Lower bounds from spin-reflection positivity for a C₁₂H₁₂ non-Kekulé diradical with one square in the Hubbard model

The molecule is C₁₂H₁₂, with the SMILES [CH2]C(C=CC1=CC([CH2])=C1)=CC=C. Its 12 carbons, numbered in that order, have one π orbital each, and the 12 bonds are 1–2–…–8, 10–11–12, 2–10, 5–9 and 7–9. The Hamiltonian is H = −t Σ hᵢⱼ + U Σ nᵢ↑nᵢ↓, where hᵢⱼ = Σσ (c†ᵢσ cⱼσ + h.c.) hops along a bond. Here t = 1 and U = 1.5, so energies are in units of t.

E(M) is the lowest energy of this finite lattice model with 12 π electrons and Sᶻ = M, that is, with total spin at least M. We certify these energies and the spin gap.

Bounds are rounded outwards (lower ones down, upper ones up), unless marked ≈. Differences and percentages come from the printed numbers, and errors marked < are rounded up.

Atoms 1, 3, 5, 7, 10 and 12 form one sublattice, against six in the other, and we start from half the difference, M = 0. Exchange particles and holes for the down spins, with a sign on one sublattice. A state becomes a 924×924 matrix W, indexed by the occupations a of six up electrons and b of six down holes. H acts as L(W) = TW + WT + D∘W, where T is the spinless hopping, ∘ multiplies entries, and D(a, b) = 9 − 1.5a·b. The cross term is minus a Gram matrix.

Replacing a Hermitian W by |W| can't raise that term and changes no other, so some lowest state has W₀ ⪰ 0 (Lieb). If W ≻ 0 and L(W) ⪰ eW, then E(0) tr(W₀W) = tr(W₀L(W)) ≥ e tr(W₀W). This matrix form of Barta's bound needs only 924×924 factorizations for 853,776 amplitudes. The Hückel levels are ±2.2841, ±1.9504, ±1.3461, ±1, ±0.4085 and 0 (twice). W = 1 has L(W) = 2T, so the lowest six give e ≈ 2×(−6.9891) = −13.9782. The best determinant found gives −9.91044 and a converged Lanczos vector −10.33921. Errors below are measured from the latter, as shares of the correlation energy between the two, 0.42877.

The matrix exp(−βT) is a projected spin-density-wave state, and multiplying its entries by exp(−gD), a Gutzwiller factor, keeps it positive. With tr W² = 1 and δ = 10⁻⁷ added to the diagonal, the largest e and the Rayleigh quotient bracket E(0) (a dash is below −100):

β | g = 0 | g = 0.05 | g = 0.1 | g = 0.2 | g = 0.3
0.3 | [−11.9, −6.2] | [−12.0, −5.9] | [−12.1, −5.6] | [−12.3, −5.0] | [−12.5, −4.4]
0.5 | [−11.20, −8.3] | [−11.30, −8.0] | [−11.5, −7.8] | [−11.7, −7.2] | [−11.9, −6.5]
0.7 | [−14.7, −9.2] | [−10.95, −9.1] | [−11.00, −8.9] | [−11.21, −8.5] | [−11.5, −7.9]
1.5 | [–, −9.94] | [−40, −10.06] | [−17.9, −10.13] | [−10.61, −10.08] | [−10.82, −9.82]
3 | [–, −9.87] | [−54, −10.06] | [−29, −10.19] | [−18.7, −10.277] | [−16.2, −10.14]
10 | [–, −9.79] | [–, −9.99] | [−74, −10.13] | [−47, −10.243] | [−36, −10.13]

The best lower bound here, at β = 1.5 and g = 0.2, errs by 63%, and the best upper bound, at β = 3 and g = 0.2, by 15%. The latter state's own lower bound is worse than that of W = 1. Lanczos vectors grown from W = 1 needn't be positive, so δ is tuned for their lower bounds.

steps | least eigenvalue of W | δ | E(0) ≥ | error | E(0) ≤ | error
4 | −0.03 | 0.1 | −12.09 | 408% | −8.316 | 472%
8 | −0.009 | 0.03 | −10.78 | 103% | −10.108 | 54%
12 | −0.009 | 0.1 | −11.55 | 282% | −10.299 | 9.4%
16 | −0.001 | 0.01 | −11.28 | 219% | −10.3341 | 1.2%
24 | −10⁻⁴ | 0.003 | −10.66 | 75% | −10.33913 | 0.019%
32 | −9×10⁻⁷ | 3×10⁻⁵ | −10.3461 | 1.6% | −10.33921 | <0.003%

After 89 Lanczos steps, W's eigenvalues begin 0.656, 0.656, 0.139, 0.139 and 0.128, and 10 of the 924 are below 10⁻⁷. With δ = 10⁻⁷ it proves −10.33923 ≤ E(0) ≤ −10.33921, in 11 s. Other sectors go the same way.

M | size of W | free electrons | E(M) ≥ | E(M) ≤ | E(M) − E(M − 1)
0 | 924 | −13.9782 | −10.3393 | −10.3392 | –
1 | 792 | −13.9782 | −10.3265 | −10.3264 | [0.0127, 0.0129]
2 | 495 | −13.1612 | −9.7919 | −9.7918 | [0.5345, 0.5347]
3 | 220 | −11.1612 | −8.2646 | −8.2645 | [1.5272, 1.5274]
4 | 66 | −8.4690 | −6.3260 | −6.3259 | [1.9385, 1.9387]
5 | 12 | −4.5682 | −3.4320 | −3.4319 | [2.8939, 2.8941]
6 | 1 | 0.0000 | 0.0000 | 0.0000 | [3.4319, 3.4320]

So the ground state is a singlet, and the lowest state of higher spin is 0.0127 to 0.0129 above it, against 0.0000 for free electrons.